Ising model on the stretched diamond lattice, with J₁, J₂, J₃ and h

The infinite stretched diamond lattice has sites (0,0,0), (1,1,1), repeated with periods (2,2,0), (2,−2,0) and (2,0,2), with metric R² = x² + y² + 3z². Each site has a spin σ = ±1, and H = Σ J σᵢσⱼ − Σ h σᵢ, counting each pair once, with couplings labelled by symmetry class.

class | R² | example | pairs per site
1 | 5 | (0,0,0) to (1,1,1) | 2
2 | 8 | (0,0,0) to (2,2,0) | 2
3 | 13 | (0,0,0) to (−3,1,1) | 4

Bound the ground-state energy per site, E₀, for (J₁, J₂, J₃, h) = (4, 2, 1, 20), (2, 1, −1, 5), (3, −1, −1, 4) and (−20, 16, 12, 13).

With spatial averages M = ⟨σ⟩ and C = ⟨σᵢσⱼ⟩, the energy per site is E = 2J₁C₁ + 2J₂C₂ + 4J₃C₃ − hM. An inequality that holds in every state of a small cluster can be averaged over all the cluster's symmetry images. That makes it a linear constraint on these moments in any configuration, periodic or not. Below, a, b, c, … are the values on a cluster's sites, in order, and brackets give the classes of their pairs. Each step adds a constraint that the last optimum violates, and minimizes E again. The steps were picked from a wider search, with the final certificate known.

For (4, 2, 1, 20), E = −20M + 8C₁ + 4C₂ + 4C₃. Term by term, E ≥ −36 at the moments (M, C₁, C₂, C₃) = (1, −1, −1, −1).
On the pair a (0,0,0), b (1,1,1) [in class 1], L₁ = ⟨(1−a)(1−b)⟩ = 1 − 2M + C₁ ≥ 0. It was −2 at the last optimum; now linear programming gives E ≥ −20 at (1, 1, −1, −1).
On (0,0,0), (−3,1,1) [in class 3], L₂ = ⟨(1−a)(1−b)⟩ = 1 − 2M + C₃ ≥ 0. It was −2; now E ≥ −16 at (0, −1, −1, −1).
On the triangle a (0,0,0), b (2,2,0), c (3,−1,1) [ab in class 2; ac, bc in 3], ⟨(a+b+c)²⟩ = 3 + 2C₂ + 4C₃ ≥ 1, as the sum is odd, so L₃ = 1 + C₂ + 2C₃ ≥ 0. It was −2; now E ≥ −14 at (1/2, 0, −1, 0).
On (0,0,0), (2,2,0) [in class 2], L₄ = ⟨(1−a)(1−b)⟩ = 1 − 2M + C₂ ≥ 0. It was −1; now E ≥ −12 at (1/3, −1/3, −1/3, −1/3).
On the tetrahedron a (0,0,0), b (2,2,0), c (3,−1,1), d (1,1,1) [ad, bd in 1; ab, cd in 2; ac, bc in 3], ⟨(a+b+c+d−1)²⟩ = 5 − 8M + 4C₁ + 4C₂ + 4C₃ ≥ 1, so L₅ = 1 − 2M + C₁ + C₂ + C₃ ≥ 0. It was −2/3; now E ≥ −10 at (1/2, 0, 0, 0).
The certificate is E + 10 = 5L₁ + L₂ + L₄ + 3L₅, in which no term is negative. From above, a search of periodic cells suggests σ = −1 only where y ≡ 0 mod 4 (4-site cell). Per cell 4 of 8, 4 of 8 and 8 of 16 pairs are antiparallel, which matches the optimum, so E₀ = −10.
Relative to the ordering energy (a uniformly random configuration’s energy minus this one’s), 10, the gap went 260%, 100%, 60%, 40%, 20%, 0, and dropping one constraint reopens it to 100% (L₁), 20% (L₂), 20% (L₄) or 20% (L₅). For general couplings the multipliers are (4J₁ − 4J₂ − 8J₃ + h)/4 on L₁, (8J₃ + h − 4J₁ − 4J₂)/4 on L₂, (4J₂ + h − 4J₁ − 8J₃)/4 on L₄ and (4J₁ + 4J₂ + 8J₃ − h)/4 on L₅. Varying J₃ alone, the proof holds for 1/2 ≤ J₃ ≤ 3/2. Below 1/2 the structure is beaten by σ = −1 only where y ≡ 0 mod 3 (6-site cell), with moments (1/3, −1/3, −1/3, 1/3). Above 3/2 it is beaten by σ = −1 only where x ≡ 1 mod 2 (2-site cell), with moments (0, −1, 1, −1).

For (2, 1, −1, 5), E = −5M + 4C₁ + 2C₂ − 4C₃. With L₁ to L₅, E ≥ −10 at (0, −1, −1, 1).
On the sites of L₃, (a+b−c)² ≥ 1 gives L₆ = 1 + C₂ − 2C₃ ≥ 0. It was −2; now E ≥ −6 at (0, −1, −1/3, 1/3).
On (0,0,0), (2,2,0), (1,1,1) [ac, bc in 1; ab in 2], (a+b+c)² ≥ 1 gives L₇ = 1 + 2C₁ + C₂ ≥ 0. It was −4/3, but (0, −1, 1, 1) still reaches −6.
On (0,0,0), (−2,2,0), (1,1,1) [ac in 1; ab in 2; bc in 3], (a−b+c)² ≥ 1 gives L₈ = 1 + C₁ − C₂ − C₃ ≥ 0. It was −2; now E ≥ −21/4 at (1/4, −1/2, 0, 1/2).
On the sites of L₅, ⟨(a+b−c+d−1)²⟩ = 5 − 4M + 4C₁ − 4C₃ ≥ 1, so L₉ = 1 − M + C₁ − C₃ ≥ 0. It was −1/4; now E ≥ −5 at (1/3, −1/3, −1/3, 1/3).
The certificate is E + 5 = 2L₁ + (3/2)L₆ + (1/2)L₇ + L₉. Take σ = −1 only where y ≡ 0 mod 3 (6-site cell). Per cell 8 of 12, 8 of 12 and 8 of 24 pairs are antiparallel, which matches the optimum, so E₀ = −5.
Relative to the ordering energy, 5, the gap went 100%, 20%, 20%, 5.0%, 0, and dropping one constraint reopens it to 20% (L₆) or 5.0% (L₉). Dropping just L₁ or L₇ costs nothing. The simpler choice of σ = −1 only where x + y − z ≡ 0, 5 mod 8 (4-site cell) has moments (0, −1/2, 0, 1/2), so the certificate's nonzero term is L₁ = 1/2, and it lies 2·(1/2) = 1 above the lower bound.

For (3, −1, −1, 4), E = −4M + 6C₁ − 2C₂ − 4C₃. With L₁ to L₉, E ≥ −28/5 at (1/5, −3/5, 1/5, 1/5).
On a (0,0,0), b (2,2,0), c (−1,−1,1), d (1,1,1), e (3,3,1), f (2,0,2), g (0,2,2), add these lines, whose means follow the arrows:
  −(a + b + f + g) − 2d → −6M
  2(df + dg) + ac + ad + bd + be → 8C₁
  ab + fg − (cd + de) → 0, in class 2
  −(cf + cg + ef + eg) → −4C₃
Over 2⁷ states the least sum is −6, so L₁₀ = 3 − 3M + 4C₁ − 2C₃ ≥ 0. It was −2/5; now E ≥ −16/3 at (1/3, −1/3, 1/3, 1/3).
The certificate is E + 16/3 = (2/3)L₁ + 2L₈ + (2/3)L₉ + (2/3)L₁₀. Take σ = −1 only at (2,0,−2), (0,0,0), (2,2,0), (−1,3,1), (1,5,1), (3,1,3), (1,3,3), (0,0,4), with periods (4,4,0), (4,−4,0), (0,−2,6) (24-site cell). Per cell 32 of 48, 16 of 48 and 32 of 96 pairs are antiparallel, which matches the optimum, so E₀ = −16/3.
Relative to the ordering energy, 16/3, the gap went 5.0%, 0, and dropping one constraint reopens it to 5.0% (L₁), 50% (L₈), 2.3% (L₉) or 5.0% (L₁₀). As C₂ = 1/3 − (2/3)L₁ − L₈ + (1/3)L₉ + (1/3)L₁₀, any configuration within ε of E₀ has 1/3 − ε ≤ C₂ ≤ 1/3 + (1/2)ε.

For (−20, 16, 12, 13), E = −13M − 40C₁ + 32C₂ + 48C₃. With L₁ to L₁₀, E ≥ −72 at (0, 1, −1, 0).
On the sites of L₇, (a+b−c)² ≥ 1 gives L₁₁ = 1 − 2C₁ + C₂ ≥ 0. It was −2; now E ≥ −56 at (0, 1, 1, −1).
On the sites of L₈, (b+c−a)² ≥ 1 gives L₁₂ = 1 − C₁ − C₂ + C₃ ≥ 0. It was −2; now E ≥ −189/4 at (1/4, 1/2, 0, −1/2).
On the sites of L₅, ⟨(a+b+c−d−1)²⟩ = 5 − 4M − 4C₁ + 4C₃ ≥ 1, so L₁₃ = 1 − M − C₁ + C₃ ≥ 0. It was −1/4; now E ≥ −133/3 at (1/3, 1/3, −1/3, −1/3).
On a (0,0,0), b (2,2,0), c (3,−1,1), d (1,1,1), e (−1,3,1), f (0,−2,2), g (−2,0,2), add:
  −(a + b + c + e + f + g) → −6M
  −(ad + bd) → −2C₁
  2ab + fg → 3C₂
  ac + ae + bc + be + cf + df + dg + eg → 8C₃
Over 2⁷ states the least sum is −5, so L₁₄ = 5 − 6M − 2C₁ + 3C₂ + 8C₃ ≥ 0. It was −4/3; now E ≥ −44 at (0, 1/2, 0, −1/2).
The certificate is E + 44 = (161/12)L₃ + (191/12)L₁₁ + (23/6)L₁₂ + (13/6)L₁₄. Take σ = −1 only where x + y − z ≡ 0, 1 mod 8 (4-site cell). Per cell 2 of 8, 4 of 8 and 12 of 16 pairs are antiparallel, which matches the optimum, so E₀ = −44.
Relative to the ordering energy, 44, the gap went 64%, 27%, 7.4%, 0.76%, 0, and dropping one constraint reopens it to 52% (L₃), 64% (L₁₁) or 0.76% (L₁₄). Dropping just L₁₂ costs nothing. For general couplings the multipliers are (3J₁ + 6J₂ + 18J₃ − 7h)/12 on L₃, (6J₂ − 9J₁ − 6J₃ − h)/12 on L₁₁, (6J₃ − 3J₁ − 6J₂ − h)/6 on L₁₂ and h/6 on L₁₄. Varying h alone, the proof holds for 0 ≤ h ≤ 36. Above 36 the structure is beaten by σ = −1 only where 5x + y + 3z ≡ 0, 1, 4, 21 mod 24 (12-site cell), with moments (1/3, 1/3, −1/3, −1/6).

The searches whose results were kept took 1 s.